Weighted clusters for the SU(6) Heisenberg model on the simple cubic lattice

SU(6) spins, each with six colours, sit on the infinite simple cubic lattice. Its 3D cell has one site (A), and A(1,0,0) is A shifted by (1,0,0) cells. Each cell's three bonds are equivalent, with J = 1: A–A(1,0,0), A–A(0,1,0), A–A(0,0,1).
H = Σ J Pᵢⱼ counts each bond once. Pᵢⱼ swaps two sites' colours. Bound the ground-state energy per site, e.

Bounds are rounded outwards (lower ones down, upper ones up), and a tiny safety margin can shift even round values. Gaps and percentages come from the printed numbers.

Let p be the mean of ⟨P⟩ over the bonds. Then e = 3p. The contents of Young diagrams with at most six rows show 6p ≥ −5 on a six-arm star (A, A(1,0,0), A(−1,0,0), A(0,1,0), A(0,−1,0), A(0,0,1), A(0,0,−1)). Multiplying by 0.5 gives e ≥ −2.5000.

Any state bounds e from above. These repeat a unit along the given cell vectors, perhaps with commuting or disjoint gates on top, so that interval arithmetic can evaluate them on the infinite lattice.
optimized unit | repeated by | e ≤
two unentangled spins | (1,1,0) (1,0,1) (0,1,1) | 10⁻⁶
one 6-site cluster | (1,1,−1) (1,0,2) (1,−1,−1) | −0.8611
one 6-site cluster joined by three 2-site gates | (1,1,−1) (1,0,2) (1,−1,−1) | −0.8968

For Anderson's cluster bound, spread one cell's total coupling, 3 for p, over the matching terms in a cluster, to make an operator W. Averaged over its symmetry copies, ⟨W⟩ = e in the ground state, so e ≥ λ for its lowest eigenvalue λ. The weights can be tuned, and other terms added with weights that cancel over equivalent places, since neither changes that average. These are three of 16 clusters tried with tuned weights, each the best trade-off of bound and simplicity in its size range:
I, A with two of its six neighbours: A, A(−1,0,0), A(1,0,0)
II, A with its six neighbours: A, A(1,0,0), A(−1,0,0), A(0,1,0), A(0,−1,0), A(0,0,1), A(0,0,−1)
III, A with its six neighbours and two further sites: A, A(−1,0,0), A(1,0,0), A(−2,0,0), A(2,0,0), A(0,1,0), A(0,−1,0), A(0,0,1), A(0,0,−1)

The table has certified lower bounds on e, with the number of free weights in brackets. The gap is from a row's best bound to the best trial state's energy, relative to 1.3968, that state's depth below the infinite-temperature energy 0.5.
cluster | sites | bonds | equal weights | tuned weights | added pair terms | added three-site terms | gap | seconds
I | 3 | 2 | −3.0001 | none free | none free | not run | 151% | <0.1
II | 7 | 6 | −2.5001 | none free | none free | none free | 115% | 0.1
III | 9 | 8 | −2.4706 | −2.2968 (2) | −2.2876 (5) | not run | 99.6% | 1
On III, tuned weights close 11% of the gap from −2.4706 and added pair terms 0.58%.

Number the sites of III from 1 to 9. Each row's terms share its weight evenly.
for | terms | equal weight | mean in a ground state of that W | tuned weight
p | 1–2, 1–3 | 0.75 | −0.399 | 1.11
p | 1–6, 1–7, 1–8, 1–9 | 1.5 | −0.981 | 1.28
p | 2–4, 3–5 | 0.75 | −0.933 | 0.61
Equal weights let p be −0.981 on 1–6 but −0.399 on the equivalent 1–2. Tuning gives these two terms the weights 0.32 and 0.56, and both means become −0.766 in a mixture of the tuned W's lowest states. For the Young diagrams [3,2,1,1,1,1], [4,1,1,1,1,1], [2,2,2,1,1,1], [2,2,2,2,1], [3,2,2,1,1], W's lowest levels are −2.2978, −2.2964, −2.2889, −1.9939, −1.9881, and no other sector goes below the least of them. With these rounded weights, interval Cholesky factorization proves W ≥ −2.2979, so e ≥ −2.2979. The table's −2.2968 comes from a separate certificate, with the weights tuned to seven decimals.

That optimum still tells apart operators that the lattice makes equivalent. Added terms equalize the set below, the best of up to four tried, using two of the three further free weights.
added terms | mean beforehand | weight
P on 1–4, 1–5 | −0.137 | 0.076
P on 2–3 | −0.399 | −0.076
P on 6–7, 8–9 | −0.515 | 0
The three earlier weights are now 1.241, 1.268, 0.491. With this rounding, W ≥ −2.2879, so e ≥ −2.2879, a gain of 0.01. The table's −2.2876 comes from a separate certificate, with all five free weights tuned to seven decimals.

The best lower bound is the table's entry for III with added pair terms, whose certificate isn't printed. So −2.2876 ≤ e ≤ −0.8968, which is 0.8968 to 2.2876 below the unentangled state's 0.